Ground-state bootstrap of an anharmonic well in a magnetic field

A spinless particle of unit mass and charge moves in ℝ³, with ħ = 1, in a uniform field B = 2 along z. H = ½(p − A)² + V, with A = ½B(−y, x, 0) and
  V = −0.5(x² + y² + z²) + 0.5(x² + y² + z²)² + 0.25(x²y² + x²z² + y²z²) + x.
Bound the ground energy E₀ on both sides.

Bounds, including those on V and trial energies, are rounded outwards (lower ones down, upper ones up). Widths and growth factors come from the printed numbers.

Expanded,
  H = 0.5p_x² + 0.5p_y² + 0.5p_z² − xp_y + yp_x + 0.5x⁴ + 1.25x²y² + 1.25x²z² + 0.5y⁴ + 1.25y²z² + 0.5z⁴ − 0.5z² + x.
Means are averaged over the symmetries z → −z; y → −y with complex conjugation. The equations of motion are
  i[H, x] = p_x + y
  i[H, y] = p_y − x
  i[H, z] = p_z
  i[H, p_x] = p_y − 2x³ − 2.5xy² − 2.5xz² − 1
  i[H, p_y] = −p_x − 2.5x²y − 2y³ − 2.5yz²
  i[H, p_z] = −2.5x²z − 2.5y²z − 2z³ + z
and stationarity gives
  O = y: ⟨p_y⟩ − ⟨x⟩ = 0
  O = p_x: ⟨p_y⟩ − 2⟨x³⟩ − 2.5⟨xy²⟩ − 2.5⟨xz²⟩ − 1 = 0
  O = xy: ⟨xp_y⟩ + ⟨yp_x⟩ − ⟨x²⟩ + ⟨y²⟩ = 0
  O = xp_x: ⟨p_x²⟩ + ⟨xp_y⟩ + ⟨yp_x⟩ − 2⟨x⁴⟩ − 2.5⟨x²y²⟩ − 2.5⟨x²z²⟩ − ⟨x⟩ = 0
  O = yp_y: ⟨p_y²⟩ − ⟨xp_y⟩ − ⟨yp_x⟩ − 2.5⟨x²y²⟩ − 2⟨y⁴⟩ − 2.5⟨y²z²⟩ = 0
No operator lowers the ground energy, so ⟨O†[H, O]⟩ ≥ 0:
  O = x − iy: −⟨xp_y⟩ + ⟨yp_x⟩ + ⟨x²⟩ + ⟨y²⟩ + 1 ≥ 0
  O = p_x + ip_y: −⟨p_x²⟩ − ⟨p_y²⟩ + 2⟨x³p_y⟩ − 2.5⟨x²yp_x⟩ + 2.5⟨xy²p_y⟩ + 2.5⟨xz²p_y⟩ − 2⟨y³p_x⟩ − 2.5⟨yz²p_x⟩ + ⟨p_y⟩ + 4.25⟨x²⟩ + 4.25⟨y²⟩ + 2.5⟨z²⟩ ≥ 0
  O = p_x − ip_y: ⟨p_x²⟩ + ⟨p_y²⟩ − 2⟨x³p_y⟩ + 2.5⟨x²yp_x⟩ − 2.5⟨xy²p_y⟩ − 2.5⟨xz²p_y⟩ + 2⟨y³p_x⟩ + 2.5⟨yz²p_x⟩ − ⟨p_y⟩ + 4.25⟨x²⟩ + 4.25⟨y²⟩ + 2.5⟨z²⟩ ≥ 0
  O = p_x − ix: −⟨p_x²⟩ + ⟨xp_y⟩ − ⟨yp_x⟩ − 2⟨x⁴⟩ − 2.5⟨x²y²⟩ − 2.5⟨x²z²⟩ + 3⟨x²⟩ + 1.25⟨y²⟩ + 1.25⟨z²⟩ − ⟨x⟩ + 0.5 ≥ 0
  O = p_z − iz: −⟨p_z²⟩ − 2.5⟨x²z²⟩ − 2.5⟨y²z²⟩ − 2⟨z⁴⟩ + 1.25⟨x²⟩ + 1.25⟨y²⟩ + 4⟨z²⟩ ≥ 0
Products of x and p are Weyl-ordered.

The lowest Landau level and V ≥ −1.001, which a sum of squares proves, give E₀ ≥ −0.001.

By themselves, squares O†O with O above weight 2 add nothing, since their leading terms can't cancel. They count in the rows that impose both ⟨O†O⟩ ≥ 0 and ⟨O†[H, O]⟩ ≥ 0. The weights are 1 for x, y and z and 2 for each momentum. The table has the least and greatest ⟨H⟩ that the constraints allow, for all O up to a weight, from exactly checked semidefinite duals. The width between them is relative to E₀ − min V ≈ 2.57.

constraints | free moments | lower | upper | width | seconds
squares only | 24 | 1.25 | none | — | 0.02
both, weight 2 | 23 | 1.25 | 2.11 | 0.33 | 0.07
both, weight 3 | 63 | 1.5628 | 1.599 | 0.014 | 0.4
both, weight 4 | 131 | 1.567123 | 1.56739 | 1.0×10⁻⁴ | 3
both, weight 5 | 261 | 1.56714256 | 1.56714293 | 1.4×10⁻⁷ | 53

A trial state with 24 oscillator states a mode gives E₀ ≤ 1.56714260. With constraints left out at weight 3, each bound's distance from the opposite end of the best interval, [1.56714256, 1.56714260], grows by the factor in brackets:

restriction | lower | upper
momenta appear in no product | 1.535 (×7.4) | 2.07 (×16)
no O above weight 2 mixes variables | 1.496 (×16) | 1.77 (×6.4)
⟨O†[H, O]⟩ ≥ 0 only to weight 2, stationarity kept | 1.25 (×73) | 2.11 (×17)
⟨O†O⟩ only to weight 2 | 1.25 (×73) | 2.09 (×16)

With ⟨H⟩ at most the trial state's energy, the constraints bound other means, beside uncertified values.

mean of | certified at weight 3 | an optimum with squares only
L = xp_y − yp_x | [0.201, 0.219] | 0.12
x² + y² | [0.734, 0.750] | 0.74
x | [−0.461, −0.446] | −0.35
x² − y² | [0.174, 0.195] | 0.080
(x² + y²)² | [0.953, 0.984] | 0.96

The trial states (x + iy)ᵐ exp(−(x² + y²)/4v − z²/1.2) have energies
  m = 0: 0.25/v + 241/600 + 0.75v + 4.25v² ≤ 1.838 at v = 0.28
  m = 1: 0.5/v − 359/600 + 1.5v + 12.75v² ≤ 2.574 at v = 0.25
At B = 0, weight 3 and a trial state put the ground energy in [1.2750, 1.2815], so the diamagnetic shift is in [0.28564, 0.29215]. In other fields, at weight 3:

B | E₀ | ⟨xp_y − yp_x⟩
1 | [1.351, 1.400] | [0.084, 0.116]
3 | [1.873, 1.900] | [0.355, 0.390]
4 | [2.247, 2.267] | [0.555, 0.589]